Casimir bounds for a Heisenberg magnet in a field on an infinite chain of corner-sharing squares

Site i has spin sᵢ and spin vector Sᵢ (ħ = 1). H is the sum of h over all shifts of the site numbers by multiples of 3. Enclose the ground-state energy per cell, e₀, for
  (a) h = S₁·S₂ + S₁·S₃ + S₂·S₄ + 2S₃·S₄ − 3(S₁ᶻ + S₂ᶻ + S₃ᶻ), with all spins 1/2
  (b) h = S₁·S₂ + S₁·S₃ + S₂·S₄ + S₃·S₄ − (5/2)(S₁ᶻ + S₂ᶻ + S₃ᶻ), with all spins 1/2

Bounds are rounded outwards (lower ones down, upper ones up). Percentages come from the rounded numbers as printed.

(a) Giving each term its own lowest eigenvalue, e₀ ≥ −33/4. Larger blocks can do better, and the addition of angular momenta solves some of them. Translates of a term count as the same term.

If the spins of two groups of sites add up to p ≥ q, the scalar product of their spin vectors is at least −q(p + 1). Two groups of sites whose spins add up to p and q have, at total spin S, a scalar product of at least [S(S+1) − p(p+1) − q(q+1)]/2. When a block's field μ equals one of its allowed values of S, S(S+1)/2 − μS is least there. Allowing single bonds to take shares of the field, write h as the sum of the left sides in
  3(−S₂ᶻ) ≥ −3/2
  S₄·S₂ ≥ −(1/2)·(3/2) = −3/4
  2[S₄·S₃ − (S₃ + S₄)ᶻ] ≥ 2[(2 − 2·(3/4))/2 − 1] = −3/2
  S₁·S₂ ≥ −3/4
  S₁·S₃ − (S₁ + S₃)ᶻ ≥ (2 − 2·(3/4))/2 − 1 = −3/4
The shared terms add up: −2 − 1 = −3 for S₁ᶻ, S₃ᶻ. So e₀ ≥ −21/4 = −5.25.

Allowing stars (a site with some of its neighbours), write h as the sum of the left sides in
  (1/2)[S₄·(S₂ + S₃) − (3/2)(S₂ + S₃ + S₄)ᶻ] ≥ (1/2)[(15/4 − 3/4 − 2)/2 − 9/4] = −7/8
  (1/2)[S₄·(S₂ + S₅) − (3/2)(S₂ + S₄ + S₅)ᶻ] ≥ −7/8
  (1/2)[S₄·(S₃ + S₅) − (3/2)(S₃ + S₄ + S₅)ᶻ] ≥ −7/8
  (1/2)S₄·(S₃ + S₆) ≥ −(1/2)·(1/2)·2 = −1/2
  (1/2)[S₄·(S₃ + S₆) − (3/2)(S₃ + S₄ + S₆)ᶻ] ≥ −7/8
Here 1/2 + 1/2 = 1 for S₂·S₄, S₁·S₂, S₁·S₃; 1/2 + 1/2 + 1/2 + 1/2 = 2 for S₃·S₄; −(1/2)·(3/2) − (1/2)·(3/2) − (1/2)·(3/2) − (1/2)·(3/2) = −3 for S₁ᶻ; −(1/2)·(3/2) − (1/2)·3 − (1/2)·(3/2) = −3 for S₂ᶻ; −(1/2)·(3/2) − (1/2)·(3/2) − (1/2)·3 = −3 for S₃ᶻ. So e₀ ≥ −4. Allowing bipartite blocks (two groups with every bond between them) gains nothing.

For an upper bound, take the state, repeated every six sites, with
  S₅ + S₆ + S₉ (spin 3/2) and S₇ coupled to spin 1 up, with scalar product −5/4 and ⟨S₅ᶻ⟩ = ⟨S₆ᶻ⟩ = ⟨S₉ᶻ⟩ = 5/12, ⟨S₇ᶻ⟩ = −1/4
  S₂ᶻ = S₄ᶻ = 1/2
In a group of sites at its largest spin p, Sᵢ acts as sᵢ/p times the group's spin, and an inner bond gives sᵢsⱼ. The moments follow from a rule: if spins p and q are coupled to total spin S with Sᶻ = S, the first has the mean z component [S(S+1) + p(p+1) − q(q+1)]/(2S + 2). A bond between separate factors of the state gives ⟨Sᵢᶻ⟩⟨Sⱼᶻ⟩. Two cells give e₀ ≤ [(−1/4)·(1/2) − 5/12 + (1/2)·(1/2) + 2·(5/12)·(1/2) + (1/2)·(5/12) + (1/2)·(5/12) − 5/12 + 2·(−5/12) − 3·2]/2 = −161/48 ≤ −3.3541.

Hence −4 ≤ e₀ ≤ −3.3541, a gap of 19% of the trial energy's depth below the spectrum's mean (at 0). A ring of 12 sites gives −3.589 (uncertified).

(b) Term by term, e₀ ≥ −27/4.

Allowing single bonds to take shares of the field, write h as the sum of the left sides in
  2(−S₂ᶻ) ≥ −1
  (1/2)(−S₃ᶻ) ≥ −1/4
  (1/2)S₄·S₂ ≥ −(1/2)·(1/2)·(3/2) = −3/8
  (1/2)[S₄·S₂ − (S₂ + S₄)ᶻ] ≥ (1/2)[(2 − 2·(3/4))/2 − 1] = −3/8
  S₄·S₃ − (S₃ + S₄)ᶻ ≥ −3/4
  S₁·S₂ ≥ −3/4
  S₁·S₃ − (S₁ + S₃)ᶻ ≥ −3/4
Here −2 − 1/2 = −5/2 for S₂ᶻ; −1/2 − 1 − 1 = −5/2 for S₃ᶻ, S₁ᶻ; 1/2 + 1/2 = 1 for S₂·S₄. So e₀ ≥ −17/4 = −4.25.

Allowing stars, write h as the sum of the left sides in
  (5/6)[S₄·(S₂ + S₅) − (3/2)(S₂ + S₄ + S₅)ᶻ] ≥ (5/6)[(15/4 − 3/4 − 2)/2 − 9/4] = −35/24
  (5/6)[S₄·(S₃ + S₆) − (3/2)(S₃ + S₄ + S₆)ᶻ] ≥ −35/24
  (1/6)S₄·(S₂ + S₃ + S₅ + S₆) ≥ −(1/6)·(1/2)·3 = −1/4
Here 5/6 + 1/6 = 1 for S₂·S₄, S₁·S₂, S₃·S₄, S₁·S₃; −(5/6)·(3/2) − (5/6)·(3/2) = −5/2 for S₁ᶻ; −(5/6)·3 = −5/2 for S₂ᶻ, S₃ᶻ. So e₀ ≥ −19/6 ≥ −3.1667.

Allowing bipartite blocks, write h as the sum of the left sides in
  (1/5)[S₄·(S₂ + S₆) − (3/2)(S₂ + S₄ + S₆)ᶻ] ≥ (1/5)[(15/4 − 3/4 − 2)/2 − 9/4] = −7/20
  (2/5)[S₄·(S₃ + S₅) − (3/2)(S₃ + S₄ + S₅)ᶻ] ≥ (2/5)[(15/4 − 3/4 − 2)/2 − 9/4] = −7/10
  (1/5)[S₄·(S₂ + S₃ + S₆) − 2(S₂ + S₃ + S₄ + S₆)ᶻ] ≥ (1/5)[(6 − 3/4 − 15/4)/2 − 4] = −13/20
  (1/5)[S₄·(S₂ + S₅ + S₆) − 2(S₂ + S₄ + S₅ + S₆)ᶻ] ≥ −13/20
  (2/5)[(S₁ + S₄)·(S₂ + S₃) − (S₁ + S₂ + S₃ + S₄)ᶻ] ≥ (2/5)[(2 − 2·2)/2 − 1] = −4/5
Here 1/5 + 1/5 + 1/5 + 2/5 = 1 for S₂·S₄, S₁·S₃; −(1/5)·(3/2) − (2/5)·(3/2) − (1/5)·2 − (1/5)·2 − (2/5)·2 = −5/2 for S₁ᶻ; −(1/5)·(3/2) − (2/5)·(3/2) − (1/5)·2 − (1/5)·4 − 2/5 = −5/2 for S₂ᶻ; −(1/5)·(3/2) − (2/5)·(3/2) − (1/5)·4 − (1/5)·2 − 2/5 = −5/2 for S₃ᶻ; 2/5 + 1/5 + 2/5 = 1 for S₃·S₄, S₁·S₂. So e₀ ≥ −3.15.

For an upper bound, take coherent spins in a plane that contains the field, with sites 1 to 3 at 300°, 30°, 30° from the field in every cell. Each bond gives its coupling times sᵢsⱼ times a cosine, and each site its field term with sᵢ times a cosine. Leaving out any zeros, ⟨h⟩ = −(5/4)·(1/2) − (5/4)·(√3/2) − (5/4)·(√3/2) = −5/8 − 5√3/4 ≤ −2.7900.

Hence −3.15 ≤ e₀ ≤ −2.7900, a gap of 13% of the trial energy's depth below the spectrum's mean (at 0). A ring of 12 sites gives −2.940.